Nine spin-polarized electrons on Haldane's sphere at 2l = 40 with Coulomb repulsion in graphene's n = 1 level

N = 9 spin-polarized electrons share the 41 orbitals of one Landau level on a sphere, a finite shell with l = 20. That is the value 2l = 5 N − 5 of Laughlin's ν = 1/5 state. With n_m the number of pairs of angular momentum 2l − m (m odd), and Haldane's pseudopotentials V_m as coefficients,
H = 0.5171 n₁ + 0.3127 n₃ + 0.2424 n₅ + 0.2071 n₇ + 0.1849 n₉ + 0.1696 n₁₁ + 0.1582 n₁₃ + 0.1495 n₁₅ + 0.1426 n₁₇ + 0.137 n₁₉ + 0.1325 n₂₁ + 0.1287 n₂₃ + 0.1257 n₂₅ + 0.1231 n₂₇ + 0.1211 n₂₉ + 0.1194 n₃₁ + 0.1181 n₃₃ + 0.1172 n₃₅ + 0.1165 n₃₇ + 0.1162 n₃₉.
These are the rounded values for 1/r (in units of e²/εℓ) in graphene's n = 1 level (equal parts of n = 0 and n = 1), with r the chord in magnetic lengths ℓ and radius √(39/2). There is no neutralizing background. Bound the ground-state energy E.

Bounds are rounded outwards (lower ones down, upper ones up), and the certificate's constant down. Gaps come from the printed numbers, and the shares of the excess are rounded to sum to 100%.

The 20 numbers n_m ≥ 0 sum to 36. Spread evenly over the pair states they give 7.557, the mean energy of all 3.5×10⁸ states. The occupations 10000000011100000000000000111100000000001 of the L_z orbitals give E ≤ 6.551. An unrestricted determinant (0.2 s) gives E ≤ 6.262. Gaps to the best upper bound are given as shares of the 1.295 gained below that mean.

Minimizing ⟨H⟩ over mean n_m, under conditions that every state obeys, bounds E from below. The rank-k density multipole has the square G_k = 9 + 2 Σ R_k(m) n_m ≥ 0, where the 6j symbol in R_k(m) = 41(−1)^m{20 20 40−m; 20 20 k} makes it a polynomial in x = (40 − m)(41 − m)/840 − 1: R₁ = x, R₂ = (840 x² + x − 280)/559.
With G₁ alone, the minimum 5.633 has n₁₃ ≈ 28.87 and n₁₅ = 378/53, where R₁ ≈ −0.100, −0.226 and G₁ = 0. Dually, with rounded multipliers, every V_m ≥ 0.1650 + 0.0689 R₁, and Σ R_k n_m ≥ −4.5, so E ≥ 36·0.1650 − 4.5·0.0689 ≥ 5.629.
With G₁ and G₂ alone, the minimum 5.961 has n₉ ≈ 19.86, n₁₁ ≈ 7.75 and n₃₉ ≈ 8.39, where R₂ ≈ −0.451, −0.499, 0.993 and G₁ = G₂ = 0. Dually, again with rounded multipliers, every V_m ≥ 0.1812 + 0.0954 R₁ + 0.0303 R₂, so E ≥ 36·0.1812 − 4.5·0.1257 ≥ 5.957.
With G₁, …, G₃ alone, the minimum 6.082 has n₇ ≈ 13.61, n₉ ≈ 7.39, n₂₃ ≈ 3.95 and n₂₅ ≈ 11.05, where R₃ ≈ −0.413, −0.260, 0.314, 0.163 and G₁ = G₂ = G₃ = 0.
With G₁, …, G₈ alone, the minimum 6.085 has n₇ ≈ 14.67, n₉ ≈ 5.59, n₁₉ ≈ 3.21, n₂₃ ≈ 5.54 and n₂₇ ≈ 6.98, where R₇ ≈ −0.135, −0.298, −0.097, −0.304, 0.163 and G₁ = G₂ = G₃ = G₇ = 0.
Each row gives the bound, and the multipole that its minimum violates most, both from unrounded n_m.
conditions | E ≥ | gap | worst multipole | time
G_k, k ≤ 1 | 5.633 | 49% | G₂ = −25 | <1 ms
G_k, k ≤ 2 | 5.961 | 23% | G₇ = −20 | <1 ms
G_k, k ≤ 3 | 6.082 | 14% | G₇ = −4.0 | 1 ms
G_k, k ≤ 4 | 6.082 | 14% | G₇ = −4.0 | 1 ms
G_k, k ≤ 5 | 6.082 | 14% | G₇ = −4.0 | 2 ms
G_k, k ≤ 6 | 6.082 | 14% | G₇ = −4.0 | 2 ms
G_k, k ≤ 8 | 6.085 | 14% | G₂₄ = −1.7 | 3 ms
G_k, k ≤ 10 | 6.085 | 14% | G₂₄ = −1.7 | 3 ms
G_k, k ≤ 12 | 6.085 | 14% | G₂₄ = −1.7 | 5 ms
G_k, k ≤ 16 | 6.085 | 14% | G₂₄ = −1.7 | 10 ms
G_k, k ≤ 20 | 6.085 | 14% | G₂₄ = −1.7 | 30 ms
G_k, k ≤ 28 | 6.085 | 14% | all ≥ 0 | 0.2 s
Onsager's choice, subtracting the potential's own multipole expansion, gives 5.173 (gap 84%).

A rounded certificate for the full linear program subtracts
0.059 G₁ + 0.027 G₂ + 0.009 G₃ + 0.001 G₇
from H, leaving the constant −0.86400 and pair energies ≥ 0.19282. So E ≥ 36·0.19282 − 0.86400 ≥ 6.077. The best trial state's excess of 0.185 over that sits, by unrounded values, in n₃ (24%), G₂ (19%), G₁ (14%), G₃ (13%), n₅ (10%) and n₁ (10%), with the other 10% in smaller terms. The unrounded certificate, which isn't printed, proves the stronger 6.085.

For cubic O, O†O + OO† has no three-body part, so it constrains the n_m too. Its positivity for O = a†a†a† (T1: 55 blocks up to 7×7, 0.2 s) leaves the bound as it is. Adding O = a†a†a (T2: 59 blocks up to 20×20, 0.6 s) gives 6.128 (gap 10%). In all, 6.128 ≤ E ≤ 6.262, with the lower bound from the run with T2, whose own certificate isn't printed.

The mean n_m for m ≤ 19 at each optimum, and the structure factor from all the unrounded n_m (uncertified):
m | x | spread evenly | linear program | + T1, T2 | best trial
1 | 0.86 | 3.47 | 0 | 0.00 | 0.10
3 | 0.67 | 3.29 | 0 | 0.00 | 1.28
5 | 0.50 | 3.12 | 0 | 4.07 | 4.09
7 | 0.34 | 2.94 | 14.65 | 7.96 | 5.74
9 | 0.18 | 2.77 | 5.61 | 4.69 | 4.74
11 | 0.04 | 2.59 | 0 | 2.55 | 2.82
13 | −0.10 | 2.41 | 0 | 1.24 | 1.50
15 | −0.23 | 2.24 | 0 | 0.79 | 0.99
17 | −0.34 | 2.06 | 0.43 | 0.95 | 1.05
19 | −0.45 | 1.89 | 2.66 | 1.50 | 1.49
G_k/9 for k = 1, …, 12, linear program: 0, 0, 0, 0.20, 3.28, 1.33, 0, 0.39, 0.60, 2.11, 1.49, 0.71.
+ T1, T2: 0.00, 0.02, 0.11, 0.54, 2.45, 1.17, 0.68, 0.69, 0.81, 1.15, 1.14, 1.08.
Best trial: 0.05, 0.14, 0.28, 0.48, 2.12, 1.06, 0.75, 0.97, 0.91, 1.07, 1.03, 0.98.

Adding ⟨H⟩ ≤ 6.262 and extremizing each quantity proves that every ground state has ⟨n₁⟩ ≤ 0.77, ⟨n₃⟩ ≤ 3.90, 0.74 ≤ ⟨G₅⟩ ≤ 25.94 and G₁ ≤ 2.09. As L(L + 1) = 420 G₁, its angular momentum is L ≤ 29, out of a possible 144.